¹⁸N in the p1/2–s1/2–d5/2 shell model with pairing and quadrupole forces

¹⁸N is modelled as one proton and five neutrons outside an inert ¹²C core, in the finite basis of the orbits 0p1/2, 1s1/2 and 0d5/2 at ε = 0, 3.1 and 3.9 MeV. They interact only through isovector pairing of time-reversed states, with G = 1 MeV (so that a J = 0 pair in one orbit gains (j + ½)G), and the force −0.4 MeV·(r₁r₂/b²)² P₂(cos θ₁₂) between distinct nucleons, for oscillator orbitals of length b. Bound the ground-state energy E, the lowest of 362 levels.

After allowing for any numerical error, bounds are rounded outwards (lower ones down, upper ones up). Gaps come from the printed numbers.

Diagonal elements of the interaction V, in MeV:
p1/2–p1/2, J = 0, 1: −1.00, 0
p1/2–s1/2, J = 0, 1: 0, 0 (T = 0) and 0, 0 (T = 1)
p1/2–d5/2, J = 2, 3: 0, 0 (T = 0) and 0, 0 (T = 1)
s1/2–s1/2, J = 0, 1: −1.00, 0
s1/2–d5/2, J = 2, 3: 0.16, −0.80 (T = 0) and −0.16, 0.80 (T = 1)
d5/2–d5/2, J = 0…5: −4.12, −0.74, −0.11, 0.46, 0.56, −0.40
Between J = 0 pairs in p1/2, s1/2, d5/2, V ≈ [−1.00, −1.00, −1.73; −1.00, −1.00, −3.12; −1.73, −3.12, −4.12].

Average over all determinants of protons (p1/2)¹, neutrons (p1/2)² (s1/2)² (d5/2)¹. Pair counts times means of the unrounded V, isospin 0 then 1, are 1.5·0 + 1.5·(−1.000) for p1/2–p1/2, 1·(−1.000) for s1/2–s1/2 and 2·0.400 for s1/2–d5/2, with a mean of 0 for the other 9 pairs. With Σε = 10.1, this centroid, which E can't exceed, is about 8.40.

H is the sum over 15 pairs of V + (ε₁ + ε₂)/5, whose lowest eigenvalues, with their (J, T), are at least −5.471 (0⁺, 1), −0.112 (0⁺, 1), −0.063 (3⁺, 0) and −0.001 (1⁺, 0). So E ≥ 15·(−5.471) ≥ −82.07. By Yang's bound one pair state holds at most 6·16/(2·20) = 12/5 pairs, so filling the multiplets gives E ≥ (36/5)·(−5.471) + (36/5)·(−0.112) + (3/5)·(−0.063) ≥ −40.24.

Minimizing ⟨H⟩ over two-body density matrices that obey necessary conditions gives a lower bound. Coupled to good angular momentum, the matrix has 30 entries, with ⟨T²⟩ ≥ 6. D, Q and G require ⟨O†O⟩ ≥ 0 for O = aa, a†a† and a†a, and T1 and T2 require ⟨O†O + OO†⟩ ≥ 0 for a†a†a† and a†a†a, in blocks labelled by the rank, parity and isospin of O. Where a row's optimum clearly violates a block not yet imposed, one is named. The last row gives up isospin averaging, to fix exactly Z = 1 valence proton.
conditions | blocks, largest size | E ≥ | gap | violated eigenvalue | time
D | 16, 3 | −82.06 | 2736% | G(1⁺, 0): −1.4 | 20 ms
DQ | 32, 3 | −82.06 | 2736% | G(1⁺, 0): −1.4 | 30 ms
DG | 36, 3 | −3.62 | 277% | T2(1/2⁻, 1/2): −0.18 | 40 ms
DQG | 52, 3 | −3.62 | 277% | T2(1/2⁻, 1/2): −0.18 | 40 ms
+T1 | 75, 8 | −3.60 | 276% | T2(1/2⁻, 1/2): −0.18 | 80 ms
+T2 | 102, 24 | −1.20 | 201% | – | 0.2 s
+sharp Z | 110, 48 | 1.47 | 117% | – | 2 s
From above, Hartree–Fock (60 ms) gives 8.01 and diagonalization in the better parity sector (190 states, 20 ms) gives 5.21. So 1.47 ≤ E ≤ 5.21 MeV, with the lower bound from the +sharp Z row, whose own certificate isn't printed. Gaps to that upper bound are shares of 3.19 MeV, the trial state's gain below the centroid.

In the trial state, the DQG certificate's squares make up its gap of 8.83 MeV (G 83%, D 17%). Of its 20 G blocks, these matter most. Listed, from unrounded values, are the lowest eigenvalue at the DQ optimum, the MeV lost if the block is dropped, its squares' value in the trial state, and the main transitions in its leading square.
block | eigenvalue | loss | value | transitions
(1⁺, 0) | −1.45 | 8.8 | 2.15 | 96% d5/2→d5/2
(3⁺, 0) | −1.31 | 1.8 | 1.66 | 53% d5/2→s1/2, 29% s1/2→d5/2, 18% d5/2→d5/2
(1⁻, 0) | −1.20 | 0.76 | 0.16 | 87% s1/2→p1/2, 13% p1/2→s1/2
(3⁻, 0) | −1.09 | 0.76 | 0.41 | 87% d5/2→p1/2, 13% p1/2→d5/2
(2⁻, 0) | −1.09 | 0.66 | 0.41 | 87% d5/2→p1/2, 13% p1/2→d5/2
(0⁺, 1) | 0.67 | 0.65 | 1.62 | 65% d5/2→d5/2, 22% s1/2→s1/2, 13% p1/2→p1/2
(2⁺, 0) | −1.31 | 0.49 | 0.14 | 61% d5/2→s1/2, 39% s1/2→d5/2
(0⁻, 0) | −1.20 | 0.45 | 0.05 | 87% s1/2→p1/2, 13% p1/2→s1/2

The orbits' occupations (uncertified), and the number of pairs in the fullest J = 0 isotriplet, with I the total spin:
optimum | p1/2 | s1/2 | d5/2 | pairs | ⟨I²⟩
DQ | 1.00 | 1.45 | 3.55 | 15.00 | −131.6
DQG | 1.93 | 1.48 | 2.59 | 2.27 | 0.0
+T1 | 1.89 | 1.45 | 2.66 | 2.30 | 0.0
+T2 | 2.46 | 1.11 | 2.44 | 2.09 | 0.007
Hartree–Fock | 3.00 | 1.14 | 1.86 | 1.50 | 10.0
diagonalization | 2.88 | 0.98 | 2.14 | 1.51 | 6.1

Neighbouring nuclei, with the same H, have these two lower bounds and upper bound:
nucleus | DQG | +T2, proton number fixed exactly | E ≤
¹⁶N | −4.94 | −2.57 | −0.51
¹⁷N | −4.86 | −1.25 | −1.13
¹⁸N | −3.62 | 1.47 | 5.21
¹⁹N | −0.66 | 5.33 | 5.36
²⁰N | 3.57 | 10.33 | 13.93
Removing a neutron from ¹⁸N changes E by −6.46 to −2.60 MeV. E(¹⁷N) + E(¹⁹N) − 2E(¹⁸N) is between −6.34 and 1.29, which leaves its sign open.